Gap of a valence-bond solid of spins 2, 1 and 3

An infinite chain repeats the sites A, B, C, D, of spins 2, 1, 2, 3. H = Σhᵢ has P(3) on AB, P(3) on BC, P(3) + 3P(4) + 9P(5) on CD and P(3) + 3P(4) + 9P(5) on DA, where P(J) projects two neighbours on total spin J. Bound the bulk gap Δ.

All bounds are rounded outwards (lower ones down, upper ones up). The percentage width comes from the printed bounds, as does the percentage after “at least”, which is rounded down.

The ground state Ω has n = 1, 1, 3, 3 spin-½ singlets on AB, BC, CD, DA, which caps J at 2, 2, 2, 2, and is unique by the AKLT argument. With x = Sᵢ·Sᵢ₊₁:
AB, BC: J = 1, 2, 3 has x = −3, −1, 2, so h = (x + 3)(x + 1)/15
CD, DA: J = 1, 2, 3, 4, 5 has x = −8, −6, −3, 1, 6, so h = (x + 8)(x + 6)(5x² − 26x + 381)/7560

Upper bounds. The single mode ΣuᵢSᵢᶻΩ is orthogonal to Ω. Sᵢᶻ raises a bond's total spin J by at most 1, so the bond costs K|uᵢ − uᵢ₊₁|², with K the product of the top J's probability, the mean squared matrix element and the first penalty. Correlations are ⟨SᵢᶻSⱼᶻ⟩ = (Sᵢ+1)(Sⱼ+1)/3 times −n/(n+2) for each bond between.
bond | J: probability | squared element | K | −n/(n+2)
AB | 1: 1/2, 2: 1/2 | 2 → 3: 14/45 | 7/45 | −1/3
BC | 1: 1/2, 2: 1/2 | 2 → 3: 14/45 | 7/45 | −1/3
CD | 1: 3/5, 2: 2/5 | 2 → 3: 6/5 | 12/25 | −3/5
DA | 1: 3/5, 2: 2/5 | 2 → 3: 6/5 | 12/25 | −3/5
For uᵢ = (−1)ⁱ a cell has energy 1144/225 and squared norm 268/9, so Δ ≤ 286/1675. Optimizing a plane wave that alters Ω's matrix-product tensors on 1, 2, 3 sites (24, 84, 362 parameters, 0.6 s) gives Δ ≤ 0.1707, 0.1430, 0.1417 at a phase per cell of 0. On 2 sites, waves with Sᶻ = 0, 1, 2 give 0.1430, 0.1430, 0.428.

On three sites the penalized spins of the two bonds overlap by 6j symbols. The lowest sectors of h₁ + h₂ with several states in which both bonds can be penalized:
sites | total spin | bond spins | overlaps | least nonzero level
ABC | 2 | 3 × 3 | [[1/5]] | 4/5
ABC | 3 | 3 × 3 | [[2/5]] | 3/5
ABC | 4 | 3 × 3 | [[2/3]] | 1/3
BCD | 2 | 3 × 3 | [[2/5]] | 3/5
BCD | 3 | 3 × 3,4 | [[√2/2,1/√14]] | 7E³ − 35E² + 44E − 9 = 0, E = 0.2528
BCD | 4 | 3 × 3,4,5 | [[√22/6,√330/30,√5/15]] | 45E³ − 630E² + 2254E − 2109 = 0, E = 1.491
CDA | 1 | 3 × 3 | [[2/5]] | 3/5
CDA | 2 | 3,4 × 3,4 | [[7/10,√21/14], [√21/14,1/14]] | (35E² − 108E + 18)(35E² − 172E + 180) = 0, E = (54 − 3√254)/35
CDA | 3 | 3,4,5 × 3,4,5 | [[19/60,√7/4,√77/42], [√7/4,41/140,√11/70], [√77/42,√11/70,1/210]] | (14700E² − 172900E + 364653)(14700E³ − 209300E² + 739713E − 486000) = 0, E = 0.8486
DAB has the same least levels as BCD.
Over all sectors, listed or not, the nonzero levels are at least 1/3 on ABC; 0.2528 on BCD and DAB; 0.1767 on CDA. As H² ≥ Σ(hᵢ + hᵢ₊₁)² − Σhᵢ², and h² is at most its largest weight times h, H² ≥ γH holds with γ, set by CD, equal to 0.2528 + 0.1767 − 9, which is not positive.

Lower bounds. Let εₘ be the least nonzero level of m consecutive terms with open ends. Terms more than 1 apart commute, so their products are ≥ 0, and ‖h‖ ≤ 9. Squaring the block and adding its translates, as Knabe did, then gives Δ ≥ (mεₘ − 9)/(m − 1), which no length below makes positive. More flexibly, a semidefinite program makes Σᵢⱼhᵢhⱼ/(m − |i − j|) − γΣhᵢ/m + Y⊗1 − 1⊗Y ≥ 0 on the block, where Y acts on the excited states of m − 1 terms, within each total spin. Over all translates Y cancels and only distant products are missing, so H² ≥ γH and Δ ≥ γ.
m | largest matrix | εₘ ≥ | its total spin and sites | unknowns in Y | γ | seconds
2 | 5 | 0.1767 | 2, CDA | 8 | fails (≈ −0.55) | 0.05
3 | 13 | 0.1760 | 1, BCDA | 103 | 0.0517 | 0.2
4 | 63 | 0.1581 | 2, BCDAB | 1354 | 0.1350 | 2
5 | 280 | 0.1584 | 0, ABCDAB | – | not run | 0.8

What mattered at m = 4. Each version of that inequality is limited by a worst block state (uncertified), whose products at distance 0, 1, … add up to about the best γ, in units of its energy. With Y = 0 it has 18, 32, 32, 18% of its energy on successive terms (averaged over degenerate states), whereas Y forces equal shares, on average over where the block starts.
version | % of its energy in the leading parts of h | products by distance | γ
Y = 0 | CD(3): 40.4, DA(3): 40.4, AB(3): 8.1, BC(3): 8.1, the rest: 3.0 | 1.061, −1.269, 0.136, 0.002 | none
no products beyond distance 1 | CD(3): 31, DA(3): 31, AB(3): 17, BC(3): 17, the rest: 4 | 1.068, −1.191 | none
full | CD(3): 34, DA(3): 34, AB(3): 15, BC(3): 15, the rest: 2 | 1.035, −1.036, 0.134, 0.003 | 0.1350

So 0.1350 ≤ Δ ≤ 0.1417, a width of 4.7% of the upper bound. The bound from the best explicit u above is too high by at least 20%.